Blume–Capel model on the pyrochlore lattice, with J₁, J₂, J₃′, h and D

The infinite pyrochlore lattice has sites (0,0,0), (1,1,0), (1,0,1), (0,1,1), repeated with periods (2,2,0), (2,0,2) and (0,2,2), with metric R² = x² + y² + z². Each site has a spin S = 0 or ±1, and H = Σ J SᵢSⱼ + Σ D Sᵢ² − Σ h Sᵢ, counting each pair once, with couplings labelled by symmetry class.

class | R² | example | pairs per site
1 | 2 | (0,0,0) to (1,1,0) | 3
2 | 6 | (0,0,0) to (2,−1,1) | 6
3′ | 8 | (0,0,0) to (2,2,0), a site at its midpoint | 3

Bound the ground-state energy per site, E₀, for (J₁, J₂, J₃′, h, D) = (3, 1, 2, 30, 9), (3, 3, 3, 18, −1), (5, 1, 1, 26, 9), (6, 1, 1, 45, 10), (8, 4, 3, 104, 19), (3, 1, 1, 13, 3) and (12, 1, 1, 21, 1).

With spatial averages M = ⟨S⟩, Q = ⟨S²⟩ and C = ⟨SᵢSⱼ⟩, the energy per site is E = 3J₁C₁ + 6J₂C₂ + 3J₃′C₃′ − hM + DQ. An inequality that holds in every state of a small cluster can be averaged over all the cluster's symmetry images. That makes it a linear constraint on these moments in any configuration, periodic or not. Below, a, b, c, … are the values on a cluster's sites, in order, and brackets give the classes of their pairs. Each step adds a constraint that the last optimum violates, and minimizes E again. The steps were picked from a wider search, with the final certificate known.

For (3, 1, 2, 30, 9), E = −30M + 9Q + 9C₁ + 6C₂ + 6C₃′. Term by term, E ≥ −51 at the moments (M, Q, C₁, C₂, C₃′) = (1, 0, −1, −1, −1).
On the site a (0,0,0), the integer N = a has ⟨N⟩ = M and ⟨N²⟩ = Q, so N(N−1) ≥ 0 gives L₁ = −M + Q ≥ 0. It was −1 at the last optimum; now linear programming gives E ≥ −42 at (1, 1, −1, −1, −1).
On (0,0,0), (2,−1,1) [in class 2], (a+b−1)(a+b−2) ≥ 0 gives L₂ = 1 − 3M + Q + C₂ ≥ 0. It was −2; now E ≥ −30 at (1, 1, −1, 1, −1).
On (0,0,0), (1,1,0) [in class 1], (a+b)(a+b−1) ≥ 0 gives L₃ = −M + Q + C₁ ≥ 0. It was −1; now E ≥ −21 at (1, 1, 0, 1, −1).
On (0,0,0), (2,2,0) [in class 3′], (a+b)(a+b−1) ≥ 0 gives L₄ = −M + Q + C₃′ ≥ 0. It was −1; now E ≥ −17 at (1/3, 1, −2/3, −1, −2/3).
On the sites of L₂, (a+b)(a+b−1) ≥ 0 gives L₅ = −M + Q + C₂ ≥ 0. It was −1/3; now E ≥ −33/2 at (1/2, 1, −1/2, −1/2, −1/2).
On the right triangle a (0,0,0), b (2,2,0), c (1,0,1) [ac in class 1; bc in 2; ab in 3′], (a+b+c−1)(a+b+c−2) ≥ 0 gives L₆ = 2 − 9M + 3Q + 2C₁ + 2C₂ + 2C₃′ ≥ 0. It was −5/2; now E ≥ −9 at (1, 1, 0, 1, 1).
On a (2,1,−1), b (0,0,0), c (1,1,0), d (2,2,0), e (0,1,1) [ac, ad, bc, be, cd, ce in 1; ab, de in 2; ae, bd in 3′], N = a+b+c+d+e has ⟨N⟩ = 5M and ⟨N²⟩ = 5Q + 12C₁ + 4C₂ + 4C₃′, so (N−2)(N−3) ≥ 0 gives L₇ = 6 − 25M + 5Q + 12C₁ + 4C₂ + 4C₃′ ≥ 0. It was −6; now E ≥ −27/4 at (1, 1, 3/4, 1, 1/4).
The certificate is E + 27/4 = (3/8)L₁ + (9/4)L₆ + (3/8)L₇, in which no term is negative. From above, a search of periodic cells suggests S = +1 at (0,0,0), (−2,2,0), (3,3,0), (1,0,1), (0,1,1), (3,2,1), (2,3,1), (0,−2,2), (1,−1,2), (−2,0,2), (−1,1,2), (0,−1,3), (−1,0,3), (2,1,3), (1,2,3), (1,1,4); otherwise S = 0, with periods (4,4,0), (4,0,4), (0,4,4) (32-site cell). Per cell SᵢSⱼ sums to 24 over 96, 48 over 192 and 0 over 96 pairs, and the moments are (1/2, 1/2, 1/4, 1/4, 0), so E₀ = −27/4.
Relative to the ordering energy (a uniformly random configuration’s energy minus this one’s), 6 + 27/4 = 51/4, the gap went 347%, 276%, 182%, 112%, 80%, 76%, 18%, 0, and dropping one constraint reopens it to 1.4% (L₁), 8.8% (L₆) or 18% (L₇). The simpler choice of S = +1 at (0,0,0), (3,3,0), (0,4,0), (1,5,0), (0,1,1), (3,2,1), (2,3,1), (1,2,3); otherwise S = 0, with periods (2,0,2), (2,4,−2), (−2,4,2) (16-site cell) has moments (1/2, 1/2, 5/24, 7/24, 1/12), so the certificate's nonzero term is L₆ = 1/6, and it lies (9/4)·(1/6) = 3/8 above the lower bound.

For (3, 3, 3, 18, −1), E = −18M − Q + 9C₁ + 18C₂ + 9C₃′. With L₁ to L₇, E ≥ −763/25 at (−9/25, 1, −1, −1, −1).
On the sites of L₆, (a+b+c)(a+b+c−1) ≥ 0 gives L₈ = −3M + 3Q + 2C₁ + 2C₂ + 2C₃′ ≥ 0. It was −48/25; now E ≥ −47/2 at (0, 1, −5/8, −1, 1/8).
On (2,2,0), (1,0,1), (3,1,2) [all pairs in class 2], (a+b+c)(a+b+c−1) ≥ 0 gives L₉ = −M + Q + 2C₂ ≥ 0. It was −1; now E ≥ −19 at (5/19, 1, 0, −7/19, −14/19).
On the octahedron a (2,1,−1), b (1,2,−1), c (0,0,0), d (2,2,0), e (1,0,1), f (0,1,1), add these lines, whose means follow the arrows:
  −(a + b + c + d + e + f) → −6M
  ab + ad + bd + ce + cf + ef → 6C₁
  ac + ae + bc + bf + de + df → 6C₂
  af + be + cd → 3C₃′
Over 3⁶ states the least sum is −3, so L₁₀ = 1 − 2M + 2C₁ + 2C₂ + C₃′ ≥ 0. It was −1; now E ≥ −29/2 at (1/2, 1, 1/2, −1/4, −1/2).
On a (2,1,−1), b (0,0,0), c (1,1,0), d (2,2,0), e (1,0,1), f (0,1,1), add:
  c − (a + b + d + e + f) → −4M
  ad + be + bf + ef − (ac + bc + cd + ce + cf) → −C₁
  ab + ae + de + df → 4C₂
  af + bd → 2C₃′
Over 3⁶ states the least sum is −3, so L₁₁ = 3 − 4M − C₁ + 4C₂ + 2C₃′ ≥ 0. It was −3/2; now E ≥ −59/5 at (49/95, 1, 1/5, −23/95, 11/95).
The certificate is E + 59/5 = (27/5)L₁₀ + (9/5)L₁₁ + (1 − Q). Take S = −1 where 3x − z ≡ 0, 1, 7, 8 mod 10; otherwise S = +1 (20-site cell). Per cell SᵢSⱼ sums to 12 over 60, −40 over 120 and −20 over 60 pairs, and the moments are (1/5, 1, 1/5, −1/3, −1/3), so E₀ = −59/5.
Relative to the ordering energy, −2/3 + 59/5 = 167/15, the gap went 168%, 105%, 65%, 24%, 0, and dropping one constraint reopens it to 65% (L₁₀) or 24% (L₁₁). The simpler choice of S = −1 where z ≡ 0 mod 3; otherwise S = +1 (12-site cell) has moments (1/3, 1, 1/9, −1/3, 1/9), so the certificate's nonzero term is L₁₁ = 4/9, and it lies (9/5)·(4/9) = 4/5 above the lower bound.

For (5, 1, 1, 26, 9), E = −26M + 9Q + 15C₁ + 6C₂ + 3C₃′. With L₁ to L₁₁, E ≥ −43/7 at (2/7, 16/21, −10/21, −5/21, 1).
On the regular tetrahedron a (0,0,0), b (1,1,0), c (1,0,1), d (0,1,1) [all pairs in class 1], N = a+b+c+d has ⟨N⟩ = 4M and ⟨N²⟩ = 4Q + 12C₁, so (N−1)(N−2) ≥ 0 gives L₁₂ = 1 − 6M + 2Q + 6C₁ ≥ 0. It was −43/21; now E ≥ −29/6 at (1/3, 1/3, 1/18, 0, 0).
On a (2,1,−1), b (1,2,−1), c (0,0,0), d (1,1,0), e (2,2,0), f (1,0,1), g (0,1,1) [ab, ad, ae, bd, be, cd, cf, cg, de, df, dg, fg in 1; ac, af, bc, bg, ef, eg in 2; ag, bf, ce in 3′], N = a+b+c+d+e+f+g has ⟨N⟩ = 7M and ⟨N²⟩ = 7Q + 24C₁ + 12C₂ + 6C₃′, so (N−2)(N−3) ≥ 0 gives L₁₃ = 6 − 35M + 7Q + 24C₁ + 12C₂ + 6C₃′ ≥ 0. It was −2; now E ≥ −73/18 at (5/9, 5/9, 11/54, 1/9, 5/9).
On the sites of L₁₃, N = a+b+c+2d+e+f+g has ⟨N⟩ = 8M and ⟨N²⟩ = 10Q + 36C₁ + 12C₂ + 6C₃′, so (N−3)(N−4) ≥ 0 gives L₁₄ = 6 − 28M + 5Q + 18C₁ + 6C₂ + 3C₃′ ≥ 0. It was −7/9; now E ≥ −39/10 at (2/5, 2/5, 1/10, 0, 7/15).
The certificate is E + 39/10 = (23/5)L₁ + (3/10)L₁₂ + (2/5)L₁₃ + (1/5)L₁₄. Take S = +1 where 5y + z ≡ 0, 2, 7, 9 mod 10; otherwise S = 0 (20-site cell). Per cell SᵢSⱼ sums to 6 over 60, 12 over 120 and 16 over 60 pairs, and the moments are (2/5, 2/5, 1/10, 1/10, 4/15), so E₀ = −39/10.
Relative to the ordering energy, 6 + 39/10 = 99/10, the gap went 23%, 9.4%, 1.6%, 0, and dropping one constraint reopens it to 7.2% (L₁), 1.0% (L₁₂), 5.1% (L₁₃) or 1.6% (L₁₄). The simpler choice of S = +1 at (1,5,0), (0,1,1), (1,4,1); otherwise S = 0, with periods (2,0,2), (0,2,2), (2,2,−4) (8-site cell) has moments (3/8, 3/8, 1/12, 1/8, 1/6), so the certificate's nonzero term is L₁₄ = 1/8, and it lies (1/5)·(1/8) = 1/40 above the lower bound.

For (6, 1, 1, 45, 10), E = −45M + 10Q + 18C₁ + 6C₂ + 3C₃′. With L₁ to L₁₄, E ≥ −17 at (1, 1, 1/2, 1, 1).
On the sites of L₁₂, N = a+b+c+d has ⟨N⟩ = 4M and ⟨N²⟩ = 4Q + 12C₁, so (N−2)(N−3) ≥ 0 gives L₁₅ = 3 − 10M + 2Q + 6C₁ ≥ 0. It was −2; now E ≥ −523/38 at (17/19, 1, 25/38, 13/19, 7/38).
On the sites of L₄, (a+b−1)(a+b−2) ≥ 0 gives L₁₆ = 1 − 3M + Q + C₃′ ≥ 0. It was −1/2; now E ≥ −257/19 at (15/19, 1, 55/114, 7/19, 7/19).
On the sites of L₁₃, N = a+b+c+d+e+f+g has ⟨N⟩ = 7M and ⟨N²⟩ = 7Q + 24C₁ + 12C₂ + 6C₃′, so (N−4)(N−5) ≥ 0 gives L₁₇ = 20 − 63M + 7Q + 24C₁ + 12C₂ + 6C₃′ ≥ 0. It was −86/19; now E ≥ −162/13 at (7/13, 7/13, 17/78, 1/13, 2/3).
On the sites of L₁₃, N = a+b+c+2d+e+f+g has ⟨N⟩ = 8M and ⟨N²⟩ = 10Q + 36C₁ + 12C₂ + 6C₃′, so (N−4)(N−5) ≥ 0 gives L₁₈ = 10 − 36M + 5Q + 18C₁ + 6C₂ + 3C₃′ ≥ 0. It was −4/13; now E ≥ −62/5 at (3/5, 3/5, 3/10, 1/5, 2/3).
The certificate is E + 62/5 = (23/5)L₁ + (4/5)L₁₅ + (2/5)L₁₇ + (1/5)L₁₈. Take S = 0 where 5y + z ≡ 0, 3, 5, 7 mod 10; otherwise S = +1 (20-site cell). Per cell SᵢSⱼ sums to 18 over 60, 36 over 120 and 28 over 60 pairs, and the moments are (3/5, 3/5, 3/10, 3/10, 7/15), so E₀ = −62/5.
Relative to the ordering energy, 20/3 + 62/5 = 286/15, the gap went 24%, 7.1%, 5.9%, 0.32%, 0, and dropping one constraint reopens it to 3.7% (L₁), 5.5% (L₁₅), 2.7% (L₁₇) or 0.32% (L₁₈). The simpler choice of S = 0 at (0,0,0), (1,5,0), (0,5,1); otherwise S = +1, with periods (2,0,2), (0,2,2), (2,2,−4) (8-site cell) has moments (5/8, 5/8, 1/3, 3/8, 5/12), so the certificate's nonzero term is L₁₈ = 1/8, and it lies (1/5)·(1/8) = 1/40 above the lower bound.

For (8, 4, 3, 104, 19), E = −104M + 19Q + 24C₁ + 24C₂ + 9C₃′. With L₁ to L₁₈, E ≥ −3842/109 at (75/109, 1, 69/109, 7/109, 7/109).
On a (2,1,−1), b (0,0,0), c (2,2,0), d (1,0,1), e (0,1,1) [ac, bd, be, de in 1; ab, ad, cd, ce in 2; ae, bc in 3′], N = a+b+c+d+e has ⟨N⟩ = 5M and ⟨N²⟩ = 5Q + 8C₁ + 8C₂ + 4C₃′, so (N−3)(N−4) ≥ 0 gives L₁₉ = 12 − 35M + 5Q + 8C₁ + 8C₂ + 4C₃′ ≥ 0. It was −136/109; now E ≥ −34 at (4/5, 4/5, 17/30, 3/5, 2/3).
The certificate is E + 34 = 2L₁ + 6L₂ + (1/2)L₁₇ + (3/2)L₁₉. Take S = 0 where z ≡ 0 mod 3; otherwise S = +1 (12-site cell). Per cell SᵢSⱼ sums to 16 over 36, 24 over 72 and 16 over 36 pairs, and the moments are (2/3, 2/3, 4/9, 1/3, 4/9), so E₀ = −34.
Relative to the ordering energy, 38/3 + 34 = 140/3, the gap went 2.7%, 0, and dropping one constraint reopens it to 0.35% (L₁), 3.8% (L₂), 0.71% (L₁₇) or 2.7% (L₁₉). The simpler choice of S = 0 where x − y + z ≡ 2 mod 4; otherwise S = +1 (4-site cell) has moments (3/4, 3/4, 1/2, 1/2, 3/4), so the certificate's nonzero terms are L₁₇ = 1/2 and L₁₉ = 1/2, and it lies (1/2)·(1/2) + (3/2)·(1/2) = 1 above the lower bound.

For (3, 1, 1, 13, 3), E = −13M + 3Q + 9C₁ + 6C₂ + 3C₃′. With L₁ to L₁₉, E ≥ −59/23 at (7/46, 1/2, 0, −4/23, −8/23).
On a (2,1,−1), b (1,2,−1), c (0,0,0), d (1,1,0), e (2,2,0), f (1,0,1), g (0,1,1), add:
  −2d − 4(a + b + c + e + f + g) → −26M
  a² + b² + c² + e² + f² + g² → 6Q
  2(ab + ae + be + cf + cg + fg) + ad + bd + cd + de + df + dg → 18C₁
  2(ac + af + bc + bg + ef + eg) → 12C₂
  2(ag + bf + ce) → 6C₃′
Over 3⁷ states the least sum is −4, so L₂₀ = 2 − 13M + 3Q + 9C₁ + 6C₂ + 3C₃′ ≥ 0. It was −13/23; now E ≥ −2 at (91/179, 817/895, 283/895, −181/895, 71/895).
The certificate is E + 2 = L₂₀. Take S = −1 where z ≡ 0 mod 3; otherwise S = +1 (12-site cell). Per cell SᵢSⱼ sums to 4 over 36, −24 over 72 and 4 over 36 pairs, and the moments are (1/3, 1, 1/9, −1/3, 1/9), so E₀ = −2.
Relative to the ordering energy, 2 + 2 = 4, the gap went 14%, 0, and dropping one constraint reopens it to 14% (L₂₀). The simpler choice of S = +1 where x − y + z ≡ 2 mod 4; otherwise S = 0 (4-site cell) has moments (1/4, 1/4, 0, 0, 1/4), so the certificate's nonzero term is L₂₀ = 1/4, and it lies 1/4 above the lower bound.

For (12, 1, 1, 21, 1), E = −21M + Q + 36C₁ + 6C₂ + 3C₃′. With L₁ to L₂₀, E ≥ −49/2 at (−1/2, 1, −1, −1/2, 1).
On the regular tetrahedron a (0,0,0), b (1,1,0), c (1,0,1), d (0,1,1), add:
  −(a + b + c + d) → −4M
  ab + ac + ad + bc + bd + cd → 6C₁
Over 3⁴ states the least sum is −2, so L₂₁ = 1 − 2M + 3C₁ ≥ 0. It was −1; now E ≥ −18 at (−1, 0, −1, −1/2, 0).
On the sites of L₂₀, add:
  −(a + b + c + e + f + g) − 2d → −8M
  2d² → 2Q
  2(ad + bd + cd + de + df + dg) + ab + ae + be + cf + cg + fg → 18C₁
  ac + af + bc + bg + ef + eg → 6C₂
  ag + bf + ce → 3C₃′
Over 3⁷ states the least sum is −3, so L₂₂ = 3 − 8M + 2Q + 18C₁ + 6C₂ + 3C₃′ ≥ 0. It was −10; now E ≥ −277/27 at (7/27, 1, −13/81, −10/27, 59/81).
On the sites of L₂₀, add:
  −2(a + b + c + d + e + f + g) → −14M
  ab + ad + ae + bd + be + cd + cf + cg + de + df + dg + fg → 12C₁
  ac + af + bc + bg + ef + eg → 6C₂
  ag + bf + ce → 3C₃′
Over 3⁷ states the least sum is −5, so L₂₃ = 5 − 14M + 12C₁ + 6C₂ + 3C₃′ ≥ 0. It was −16/27; now E ≥ −51/5 at (1/5, 1, −1/5, −2/5, 13/15).
The certificate is E + 51/5 = (31/5)L₂₁ + (9/10)L₂₂ + (1/10)L₂₃ + (4/5)(1 − Q). Take S = −1 where 5x + z ≡ 0, 3, 5, 7 mod 10; otherwise S = +1 (20-site cell). Per cell SᵢSⱼ sums to −12 over 60, −24 over 120 and 28 over 60 pairs, and the moments are (1/5, 1, −1/5, −1/5, 7/15), so E₀ = −51/5.
Relative to the ordering energy, 2/3 + 51/5 = 163/15, the gap went 132%, 72%, 0.55%, 0, and dropping one constraint reopens it to 49% (L₂₁), 72% (L₂₂) or 0.55% (L₂₃). The simpler choice of S = −1 at (0,0,0), (0,1,1), (0,2,2), (0,0,4), (1,1,4); otherwise S = +1, with periods (2,2,0), (2,−2,0), (2,0,6) (12-site cell) has moments (1/6, 1, −2/9, −2/9, 5/9), so the certificate's nonzero term is L₂₃ = 1/3, and it lies (1/10)·(1/3) = 1/30 above the lower bound.

The searches whose results were kept took 1 s.